# A lower bound from sets of anticommuting Pauli strings: 4 electrons in 4 orbitals of methyl isocyanate with its C1–N bond stretched to 1.90 Å

Methyl isocyanate (C₂H₃NO, SMILES CN=C=O, with its heavy atoms numbered from the left), with its C1–N bond stretched from 1.41 to 1.90 Å. Bond lengths in Å: N–C3 1.19; C3–O 1.16. We keep 4 electrons in 4 localized RHF/6-31G orbitals, and freeze the other 26. Filled in the mean field: 1 = σ(C1–N–C3), 2 = π(N–C3). Empty: 3 = σ*(C1–N), 4 = π*(N–C3–O). Only the repulsion integrals that round to at least 30 millihartree in size are kept, and the mean field of the others is included in h.

H = Σ h_pq E_pq + ½ Σ (pq|rs) (E_pq E_rs − δ_qr E_ps), where E_pq = a†_p↑ a_q↑ + a†_p↓ a_q↓. It is defined by these rounded integrals, in units of 10 millihartree, with h_pq = h_qp and (pq|rs) = (qp|rs) = (rs|pq). Any others are zero.
h11 = −203, h22 = −196, h33 = −134, h44 = −128, h13 = 31, h24 = −25
(11|11) = 54, (11|22) = 47, (11|33) = 47, (11|44) = 39, (22|22) = 55, (22|33) = 36, (22|44) = 47, (33|33) = 58, (33|44) = 28, (44|44) = 53
(12|12) = 2, (13|13) = 11, (24|24) = 12
(11|13) = −9, (11|24) = 9, (22|13) = −11, (22|24) = 8, (33|13) = 4, (33|24) = 9, (44|13) = −9, (44|24) = −3
(13|24) = −4

Proved bounds are rounded outwards, and the gaps between them come from the printed numbers. Means, estimates and other approximate numbers below are rounded one at a time, so a list of them can miss its exact total in the last digit, and one that shows as zero may just be small. The bounds and gains that are used to compare choices come from unrounded coefficients, so a proof with rounded ones can differ from them. Choices that are combined are tuned again together, so their gains do not simply add.

The aim is to bound the lowest energy E with two up and two down electrons from below, mainly by using which terms of H anticommute.

## Pauli strings

Give each spin orbital a qubit, and write a string as its 4 up qubits, a dot and its 4 down qubits. The Jordan–Wigner mapping turns an occupation into (1 − Z)/2, and a hop a†_p a_q + a†_q a_p into (XZ…ZX + YZ…ZY)/2, running from p to q. With fixed numbers of up and down electrons, exchanging X and Y in a half that has an even number of each, as all of ours do, leaves a string's mean unchanged, and so does exchanging the two halves, in a ground state that is even or odd under reversing all spins. So we may add up the coefficients of such equivalent strings, and later use whichever of them is convenient. Then E is the mean, in that ground state, of
−374.5 + 49.5 ZIII·IIII + 45.5 IZII·IIII − 0.5 IIZI·IIII − 6.5 IIIZ·IIII + 22.5 ZZII·IIII + 18 ZIZI·IIII + 19.5 ZIIZ·IIII + 13.5 ZIII·ZIII + 23.5 ZIII·IZII + 23.5 ZIII·IIZI + 19.5 ZIII·IIIZ + 18 IZZI·IIII + 17.5 IZIZ·IIII + 13.75 IZII·IZII + 18 IZII·IIZI + 23.5 IZII·IIIZ + 14 IIZZ·IIII + 14.5 IIZI·IIZI + 14 IIZI·IIIZ + 13.25 IIIZ·IIIZ + 11 XIXI·IIII + 17 XZXI·IIII + 9 XZXZ·IIII + 9 XZXI·ZIII + 11 XZXI·IZII − 4 XZXI·IIZI + 9 XZXI·IIIZ − 9 IXIX·IIII − 9 IXZX·IIII − 9 ZXZX·IIII − 9 IXZX·ZIII − 8 IXZX·IZII − 9 IXZX·IIZI + 3 IXZX·IIIZ + 4 XXYY·IIII − 4 XYYX·IIII + 2 XXII·XXII + 11 XZXI·XZXI − 8 XZXI·IXZX + 12 IXZX·IXZX

Each string P has P² = 1, so 1 ± P = (1 ± P)²/2 is a square. Bounding every string by itself gives E ≥ −374.5 − 555.5 = −930.

## A trial state

H is small enough to diagonalize numerically, so we use the ground state and its energy to choose a short trial state, allowing up to nine configurations and 36 determinants in all. For an upper bound, mix these configurations, where |2↑0↓⟩ means a†_1↑ a†_1↓ a†_2↑ a†_4↓ acting on the vacuum, and so on:
φ1 = |2200⟩
φ2 = |2002⟩
φ3 = |0220⟩
φ4 = |↑↑↓↓⟩ − |↑↓↓↑⟩ − |↓↑↑↓⟩ + |↓↓↑↑⟩
φ5 = |2↑0↓⟩ − |2↓0↑⟩
The determinant |2200⟩ has the energy −2·203 − 2·196 + 54 + 55 + 4·47 − 2·2 = −505. By the Slater–Condon rules, the lower triangle of ⟨φi|H + 505|φj⟩ is
φ1: 0
φ2: 12, 106
φ3: 11, 0, 102
φ4: 16, 16, 16, 440
φ5: 2, −20, 0, −8, 116
Take ψ = 50 φ1 − 6 φ2 − 5 φ3 − φ4 − 2 φ5. Then ⟨ψ|H + 505|ψ⟩ = −7590 and ⟨ψ|ψ⟩ = 2573, so E ≤ −505 − 7590/2573 ≤ −507.94.

## Using the numbers of electrons

A term c P wastes |c| + c ⟨P⟩, which we work out, like the later slacks and sums of squares, from unrounded means. In ψ, the strings with only Z waste about 260.8, because they can't all take their best signs at once, and the others waste 161.3. But the numbers of electrons are fixed, so
M↑ = ZIII·IIII + IZII·IIII + IIZI·IIII + IIIZ·IIII
is zero. So we can add ½ (M B + B M) for any B, which is the product M B without the pairs of strings that anticommute. Each string in B adds its coefficient to all its products with a single Z, so it can reduce several of them at once. We can also subtract a product (1 ± P)(1 ± P′) of commuting strings, which is a square, and wastes little if one factor nearly vanishes in ψ. We let B have a constant, each single Z and each hop with a nonzero (pq|rr), and allow every product in which P and P′ are single Z, or are ZZ that share a Z. We expect good multiples to cancel the strings whose signs are wrong for ψ, and to leave large ones with the right sign, as the next step will need those. To find the multiples, we don't use ψ, but look ahead, and tune them for a high bound together with sets of anticommuting strings of any size, with a small penalty on the products. We keep those multiples throughout, though others may suit single strings or pairs better. With multiples that were tuned numerically, together with anticommuting sets, adding
M↑ (−14 − 11.25 ZIII·IIII − 10.25 IZII·IIII − 6.75 IIZI·IIII − 7.25 IIIZ·IIII − 12.75 IIII·ZIII − 10.75 IIII·IZII − 7.25 IIII·IIZI − 6.75 IIII·IIIZ − 9 XZXI·IIII + 9 IXZX·IIII − 9 IIII·XZXI + 8 IIII·IXZX)
and subtracting
(1 + ZIII·IIII)(1 + IZII·IIII) + 0.75(1 + ZIII·IIII)(1 + IIII·ZIII) + 3(1 + IZII·IIII)(1 + IIII·IZII) + 7.25(1 − IIZI·IIII)(1 − IIII·IIZI) + 6.5(1 − IIIZ·IIII)(1 − IIII·IIIZ)
leaves the constant −428.5 and these strings.

| string | coefficient | mean in ψ |
| --- | --- | --- |
| ZIII·IIII | 33 | −0.98 |
| IZII·IIII | 24.5 | −0.97 |
| IIIZ·IIII | −7.5 | 0.97 |
| ZIIZ·IIII | 1 | −0.95 |
| ZIII·IIZI | 3.5 | −1.00 |
| IZZI·IIII | 1 | −0.95 |
| IZII·IIIZ | 6 | −0.99 |
| XIXI·IIII | 2 | 0.00 |
| XZXI·IIII | 17 | 0.00 |
| XZXI·IZII | 2 | 0.00 |
| XZXI·IIZI | −13 | 0.00 |
| IXZX·IIII | −9 | −0.07 |
| IXZX·ZIII | −1 | 0.07 |
| IXZX·IIZI | −1 | −0.07 |
| IXZX·IIIZ | 11 | −0.09 |
| XXYY·IIII | 4 | −0.03 |
| XYYX·IIII | −4 | 0.03 |
| XXII·XXII | 2 | 0.00 |
| XZXI·XZXI | 11 | −0.19 |
| XZXI·IXZX | −8 | 0.03 |
| IXZX·IXZX | 12 | −0.23 |

The products waste about 0.8. Now the strings with only Z waste about 1.9 and the others 91.3, and bounding each by itself gives E ≥ −428.5 − 173.5 = −602.

## Pairs of anticommuting strings

Two strings anticommute when the number of places at which they have different letters, neither of them I, is odd. If all the strings in A = Σ c P anticommute with each other, their cross terms cancel and A² = Σ c². So for any r ≥ √(Σ c²), r + A ≥ (r + A)²/2r ≥ 0, and the whole set costs r in place of Σ |c|. We take r to be that root, rounded up. A small term x that joins a large term z then adds only about x²/2z. So we expect a string whose mean is small to do best with a partner that is large and already has the right sign. A large string can be divided among several sets, and it is best divided in proportion to the sizes of its partners.

Searching numerically through the 118 inequivalent pairs for the best bound, and then dropping any that add little, gives these.

| set | r | slack in ψ |
| --- | --- | --- |
| 17 ZIII·IIII + 17 XZXI·IIII | 24.05 | 7.35 |
| 2 ZIII·IIZI + 2 XZXI·IZII | 2.83 | 0.84 |
| 5.8 ZIII·IIII − 5.8 XZXI·IIZI | 8.21 | 2.55 |
| −7.5 IIIZ·IIII − 9 IXZX·IIII | 11.72 | 5.08 |
| 5.5 IZII·IIII + 5.3 IXZX·IIIZ | 7.64 | 1.86 |
| 1.5 ZIII·IIZI − 1.5 IIZI·XZXI | 2.13 | 0.64 |
| 6 IZII·IIIZ + 5.7 IIIZ·IXZX | 8.28 | 1.84 |
| 4 ZIII·IIII + 4 XXYY·IIII | 5.66 | 1.62 |
| 4 ZIII·IIII − 4 XYYX·IIII | 5.66 | 1.62 |
| −IXZX·IIZI + XZXI·XZXI | 1.42 | 1.30 |
| 2.2 ZIII·IIII + 2.2 XZXI·YZYI | 3.12 | 0.54 |
| −5.7 XZXI·IIZI + 5.8 XZXI·YZYI | 8.14 | 7.04 |
| 2 XXII·XXII + 2 XZXI·YZYI | 2.83 | 2.44 |
| 8.4 IZII·IIII − 8 IXZX·XZXI | 11.6 | 3.23 |
| 10.6 IZII·IIII + 10.1 IXZX·IXZX | 14.65 | 2.09 |
| 2 XIXI·IIII + 1.9 IXZX·IXZX | 2.76 | 2.33 |

That leaves, outside any set,
ZIIZ·IIII + IZZI·IIII − IXZX·ZIII
whose sizes add up to 3, with a slack of about 1.04 in ψ.
Hence E ≥ −428.5 − 24.05 − 2.83 − 8.21 − 11.72 − 7.64 − 2.13 − 8.28 − 5.66 − 5.66 − 1.42 − 3.12 − 8.14 − 2.83 − 11.6 − 14.65 − 2.76 − 3 = −552.2.

## Larger sets

The same square shows that the means of anticommuting strings obey the uncertainty relation Σ ⟨P⟩² ≤ 1. The bound above, with its best shares, would be reached if each string had the mean −c/r of its set, or ±1 outside any set. A larger set can help only if those means break the relation. Repeat the numerical search, with sets of any size. Its result includes ten larger sets. The table has the three with the largest r, and for comparison four random sets, cut to their three largest strings. The last column is what each would add alone to the pairs' bound (computed, not proved).

| source | strings | means that reach the bound | their sum of squares | the same sum in ψ | gain |
| --- | --- | --- | --- | --- | --- |
| the search | IZII·IIII, IXZX·IIIZ, YYII·XXII, IXZX·IXZX | −0.72, −0.69, −0.71, −0.69 | 1.98 | 1.00 | 4.6 |
| the search | ZIII·IIII, XZXI·IIII, XXII·XXII | −0.71, −0.71, −0.71 | 1.50 | 0.96 | 1.3 |
| the search | ZIII·IIII, XZXI·IIZI, XXII·XXII, XZXI·YZYI | −0.71, 0.71, −0.71, −0.71 | 2.00 | 1.00 | 5.6 |
| random | XIXI·IIII, IXZX·IIII, YYII·XXII | −0.72, 0.77, −0.71 | 1.61 | 0.00 | 0.9 |
| random | XIXI·IIII, IYZY·IIZI, IIZI·XZXI | −0.72, 0.71, 0.71 | 1.52 | 0.00 | 0.6 |
| random | XZXI·IIZI, XXII·XXII, XZXI·YZYI | 0.71, −0.71, −0.71 | 1.50 | 0.04 | 1.2 |
| random | IXZX·IIIZ, YYII·XXII, XZXI·IYZY | −0.69, −0.71, 0.69 | 1.45 | 0.01 | 0.6 |

In full, that search gives these sets.

| set | r | slack in ψ |
| --- | --- | --- |
| −4.6 IIIZ·IIII + 4 XXYY·IIII | 6.1 | 1.53 |
| 15.7 ZIII·IIII + 17 XZXI·IIII + 0.5 XXII·XXII | 23.15 | 7.73 |
| 5.3 IZII·IIII − 4 IXZX·IIII + 0.1 YYII·XXII | 6.65 | 1.80 |
| 4.2 ZIII·IIII + 2 XIXI·IIII − 4 XYYX·IIII + 0.1 YYII·XXII | 6.14 | 1.91 |
| 6 IZII·IIIZ − 5 IXZX·IIII + 2.8 IIIZ·IXZX + 0.2 YYII·YYII | 8.3 | 2.45 |
| 13.1 ZIII·IIII − 8.8 XZXI·IIZI + 0.4 XXII·XXII + 11 XZXI·YZYI | 19.25 | 4.33 |
| 3.5 ZIII·IIZI + 2 XZXI·IZII − 2.8 IIZI·XZXI + 0.1 YYII·XXII − 3.8 XZXI·IYZY | 6.21 | 2.61 |
| ZIIZ·IIII − 0.7 XZXI·IIZI − 0.9 IXZX·XZXI | 1.52 | 0.55 |
| IZZI·IIII − 0.7 XZXI·IIZI − 0.9 IXZX·XZXI | 1.52 | 0.55 |
| −2.9 IIIZ·IIII − IXZX·ZIII − 2.4 IXZX·XZXI | 3.9 | 0.95 |
| 19.2 IZII·IIII + 8.2 IXZX·IIIZ + 0.6 YYII·XXII + 12 IXZX·IXZX | 24.09 | 2.06 |

That leaves, outside any set,
−IXZX·IIZI
whose sizes add up to 1, with a slack of about 1.07 in ψ.
Hence E ≥ −428.5 − 6.1 − 23.15 − 6.65 − 6.14 − 8.3 − 19.25 − 6.21 − 1.52 − 1.52 − 3.9 − 24.09 − 1 = −536.33.

## Result

So −536.33 ≤ E ≤ −507.94 is proved for this Hamiltonian. The window is 28.39 wide (about 284 millihartree). Diagonalizing in floating point gives E ≈ −508.06, which isn't part of the proof.

# The same method for 4 electrons in 4 orbitals of methyl isocyanate with its C1–N bond stretched to 3.30 Å

Methyl isocyanate (C₂H₃NO, SMILES CN=C=O, with its heavy atoms numbered from the left), with its C1–N bond stretched from 1.41 to 3.30 Å. Bond lengths in Å: N–C3 1.19; C3–O 1.16. We keep 4 electrons in 4 localized RHF/6-31G orbitals, and freeze the other 26. Filled in the mean field: 1 = σ(C1–N–C3), 2 = π(N–C3). Empty: 3 = σ*(C1–N), 4 = π*(N–C3–O). Only the repulsion integrals that round to at least 30 millihartree in size are kept, and the mean field of the others is included in h.

H = Σ h_pq E_pq + ½ Σ (pq|rs) (E_pq E_rs − δ_qr E_ps), where E_pq = a†_p↑ a_q↑ + a†_p↓ a_q↓. It is defined by these rounded integrals, in units of 10 millihartree, with h_pq = h_qp and (pq|rs) = (qp|rs) = (rs|pq). Any others are zero.
h11 = −175, h22 = −186, h33 = −93, h44 = −126, h13 = 32, h24 = −17
(11|11) = 45, (11|22) = 45, (11|33) = 26, (11|44) = 41, (22|22) = 54, (22|33) = 22, (22|44) = 48, (33|33) = 50, (33|44) = 19, (44|44) = 53
(13|13) = 8, (24|24) = 13
(11|13) = −10, (11|24) = 5, (22|13) = −11, (22|24) = 7, (33|13) = 9, (33|24) = 3, (44|13) = −10

The aim is to bound the lowest energy E with two up and two down electrons from below, mainly by using which terms of H anticommute.

## Pauli strings

Give each spin orbital a qubit, and write a string as its 4 up qubits, a dot and its 4 down qubits. With fixed numbers of up and down electrons, exchanging X and Y in a half that has an even number of each, as all of ours do, leaves a string's mean unchanged, and so does exchanging the two halves, in a ground state that is even or odd under reversing all spins. So we may add up the coefficients of such equivalent strings, and later use whichever of them is convenient. Then E is the mean, in that ground state, of
−339 + 44.5 ZIII·IIII + 50.5 IZII·IIII + 5 IIZI·IIII − 2 IIIZ·IIII + 22.5 ZZII·IIII + 9 ZIZI·IIII + 20.5 ZIIZ·IIII + 11.25 ZIII·ZIII + 22.5 ZIII·IZII + 13 ZIII·IIZI + 20.5 ZIII·IIIZ + 11 IZZI·IIII + 17.5 IZIZ·IIII + 13.5 IZII·IZII + 11 IZII·IIZI + 24 IZII·IIIZ + 9.5 IIZZ·IIII + 12.5 IIZI·IIZI + 9.5 IIZI·IIIZ + 13.25 IIIZ·IIIZ + 11 XIXI·IIII + 21 XZXI·IIII + 10 XZXZ·IIII + 10 XZXI·ZIII + 11 XZXI·IZII − 9 XZXI·IIZI + 10 XZXI·IIIZ − 3 IXIX·IIII − 11 IXZX·IIII − 5 ZXZX·IIII − 5 IXZX·ZIII − 7 IXZX·IZII − 3 IXZX·IIZI + 8 XZXI·XZXI + 13 IXZX·IXZX

Bounding every string by itself gives E ≥ −339 − 480 = −819.

## A trial state

H is small enough to diagonalize numerically, so we use the ground state and its energy to choose a short trial state, allowing up to nine configurations and 36 determinants in all. For an upper bound, mix these configurations, where |↑2↓0⟩ means a†_1↑ a†_2↑ a†_2↓ a†_3↓ acting on the vacuum, and so on:
φ1 = |2200⟩
φ2 = |2002⟩
φ3 = |0220⟩
φ4 = |↑2↓0⟩ − |↓2↑0⟩
The determinant |2200⟩ has the energy −2·175 − 2·186 + 45 + 54 + 4·45 = −443. By the Slater–Condon rules, the lower triangle of ⟨φi|H + 443|φj⟩ is
φ1: 0
φ2: 13, 103
φ3: 8, 0, 77
φ4: 0, 0, 38, 50
Take ψ = 50 φ1 − 6 φ2 − 7 φ3 + 5 φ4. Then ⟨ψ|H + 443|ψ⟩ = −7329 and ⟨ψ|ψ⟩ = 2635, so E ≤ −443 − 7329/2635 ≤ −445.78.

## Using the numbers of electrons

A term c P wastes |c| + c ⟨P⟩, which we work out, like the later slacks and sums of squares, from unrounded means. In ψ, the strings with only Z waste about 242.2, and the others waste 131.1. But the numbers of electrons are fixed, so
M↑ = ZIII·IIII + IZII·IIII + IIZI·IIII + IIIZ·IIII
is zero. So we can add ½ (M B + B M) for any B, which is the product M B without the pairs of strings that anticommute. With multiples that were tuned numerically, together with anticommuting sets, adding
M↑ (−33.25 − 7.75 ZIII·IIII − 9.25 IZII·IIII − 1.25 IIZI·IIII − 8.25 IIIZ·IIII − 11 IIII·ZIII − 13.5 IIII·IZII + 0.75 IIII·IIZI − 10.5 IIII·IIIZ − 10 XZXI·IIII + 3 IXZX·IIII − 10 IIII·XZXI + 2.75 IIII·IXZX)
and subtracting
5.5(1 + ZIII·IIII)(1 + IZII·IIII) + 0.25(1 + ZIII·IIII)(1 + IIII·ZIII) + 1.25(1 + ZIII·IIII)(1 − IIII·IIIZ) + 1.75(1 + IZII·IIII)(1 − IIII·IIZI) + 13.25(1 − IIZI·IIII)(1 − IIII·IIZI) + 2.75(1 − IIIZ·IIII)(1 − IIII·IIIZ)
leaves the constant −390.25 and these strings.

| string | coefficient | mean in ψ |
| --- | --- | --- |
| ZIII·IIII | 4 | −0.94 |
| IZII·IIII | 10 | −0.97 |
| IIIZ·IIII | −28.5 | 0.97 |
| ZIIZ·IIII | 4.5 | −0.92 |
| ZIII·IZII | −2 | 0.92 |
| ZIII·IIZI | 2.75 | −0.96 |
| ZIII·IIIZ | 0.25 | −0.92 |
| IZZI·IIII | 0.5 | −0.92 |
| IIZI·IIIZ | −0.25 | 0.92 |
| XIXI·IIII | 1 | −0.16 |
| XZXI·IIII | 21 | 0.16 |
| XZXI·IZII | 1 | −0.16 |
| XZXI·IIZI | −19 | 0.22 |
| IXZX·IIII | −11 | 0.00 |
| ZXZX·IIII | −2 | 0.00 |
| IXZX·ZIII | −2.25 | 0.00 |
| IXZX·IZII | −4.25 | 0.00 |
| IXZX·IIZI | −0.25 | 0.00 |
| IXZX·IIIZ | 2.75 | 0.00 |
| XZXI·XZXI | 8 | −0.25 |
| IXZX·IXZX | 13 | −0.23 |

The products waste about 1.2. Now the strings with only Z waste about 2.0 and the others 79.6, and bounding each by itself gives E ≥ −390.25 − 138.25 = −528.5.

## Pairs of anticommuting strings

Searching numerically through the 117 inequivalent pairs for the best bound, and then dropping any that add little, gives these.

| set | r | slack in ψ |
| --- | --- | --- |
| 2.75 ZIII·IIZI + 2.7 XZXI·IIII | 3.86 | 1.65 |
| −2 ZIII·IZII + XZXI·IZII | 2.24 | 0.24 |
| 10 IZII·IIII − 9.2 IXZX·IIII | 13.59 | 3.86 |
| −2 IIIZ·IIII − 1.8 IXZX·IIII | 2.7 | 0.75 |
| −2.2 IIIZ·IIII − 2 ZXZX·IIII | 2.98 | 0.84 |
| −2.5 IIIZ·IIII − 2.25 IXZX·ZIII | 3.37 | 0.94 |
| −4.6 IIIZ·IIII − 4.25 IXZX·IZII | 6.27 | 1.80 |
| −3 IIIZ·IIII + 2.75 IXZX·IIIZ | 4.07 | 1.15 |
| 18.3 XZXI·IIII − 19 IIZI·XZXI | 26.38 | 25.26 |
| 4 ZIII·IIII + 3.8 XZXI·XZXI | 5.52 | 0.81 |
| 4.5 ZIIZ·IIII + 4.2 XZXI·XZXI | 6.16 | 1.00 |
| −14.2 IIIZ·IIII + 13 IXZX·IXZX | 19.26 | 2.49 |

That leaves, outside any set,
0.25 ZIII·IIIZ + 0.5 IZZI·IIII − 0.25 IIZI·IIIZ + XIXI·IIII − 0.25 IXZX·IIZI
whose sizes add up to 2.25, with a slack of about 1.17 in ψ.
Hence E ≥ −390.25 − 3.86 − 2.24 − 13.59 − 2.7 − 2.98 − 3.37 − 6.27 − 4.07 − 26.38 − 5.52 − 6.16 − 19.26 − 2.25 = −488.9.

## Larger sets

Repeat the numerical search, with sets of any size. Its result includes seven larger sets. The table has the three with the largest r, and for comparison four random sets, cut to their three largest strings. The last column is what each would add alone to the pairs' bound (computed, not proved).

| source | strings | means that reach the bound | their sum of squares | the same sum in ψ | gain |
| --- | --- | --- | --- | --- | --- |
| the search | ZIII·IIZI, XZXI·IIII, IIZI·XZXI | −0.72, −0.69, 0.72 | 1.52 | 1.00 | 1.8 |
| the search | IIIZ·IIII, IXZX·IZII, IXZX·IXZX | 0.74, 0.68, −0.68 | 1.46 | 1.00 | 2.3 |
| the search | IIIZ·IIII, IXZX·IIIZ, IXZX·IXZX | 0.74, −0.68, −0.68 | 1.46 | 1.00 | 1.6 |
| random | ZIIZ·IIII, XZXI·IZII, ZXZX·IIII | −0.73, −0.45, 0.68 | 1.19 | 0.87 | 0.1 |
| random | IZZI·IIII, XIXI·IIII, IXZX·ZIII | −1.00, −1.00, 0.68 | 2.46 | 0.87 | 0.7 |
| random | IIZI·IIIZ, XZXI·IIII, ZIII·IXZX | 1.00, −0.69, 0.68 | 1.94 | 0.87 | 0.2 |
| random | XZXI·IZII, ZXZX·IIII, IZII·IXZX | −0.45, 0.68, 0.68 | 1.11 | 0.03 | 0.0 |

In full, that search gives these sets.

| set | r | slack in ψ |
| --- | --- | --- |
| 4 ZIII·IIII + 5.3 XZXI·IIII | 6.65 | 3.74 |
| 10 IZII·IIII − 6.4 IXZX·IIII | 11.88 | 2.15 |
| −7.3 IIIZ·IIII − 4.6 IXZX·IIII | 8.63 | 1.53 |
| 2.75 ZIII·IIZI + 15.7 XZXI·IIII − 11.5 IIZI·XZXI | 19.66 | 17.09 |
| 3.3 ZIIZ·IIII − 4.2 XZXI·IIZI − 2 ZXZX·IIII + 4.5 XZXI·XZXI | 7.27 | 2.23 |
| −2 ZIII·IZII − 3.3 XZXI·IIZI − 2.25 ZIII·IXZX + 3.5 XZXI·XZXI | 5.68 | 2.27 |
| 0.6 ZIIZ·IIII + XZXI·IZII + 0.6 IXZX·IXZX | 1.32 | 0.47 |
| −13.6 IIIZ·IIII − 4.25 IXZX·IZII + 7.5 IXZX·IXZX | 16.11 | 1.17 |
| −7.6 IIIZ·IIII + 2.35 IXZX·IIIZ + 4.2 IXZX·IXZX | 9 | 0.65 |
| 0.6 ZIIZ·IIII + XIXI·IIII + 0.4 IXZX·IIIZ + 0.7 IXZX·IXZX | 1.42 | 0.55 |

That leaves, outside any set,
0.25 ZIII·IIIZ + 0.5 IZZI·IIII − 0.25 IIZI·IIIZ − 0.25 IXZX·IIZI
whose sizes add up to 1.25, with a slack of about 0.33 in ψ.
Hence E ≥ −390.25 − 6.65 − 11.88 − 8.63 − 19.66 − 7.27 − 5.68 − 1.32 − 16.11 − 9 − 1.42 − 1.25 = −479.12.

## Result

So −479.12 ≤ E ≤ −445.78 is proved for this Hamiltonian. The window is 33.34 wide (about 333 millihartree). Diagonalizing in floating point gives E ≈ −445.89, which isn't part of the proof.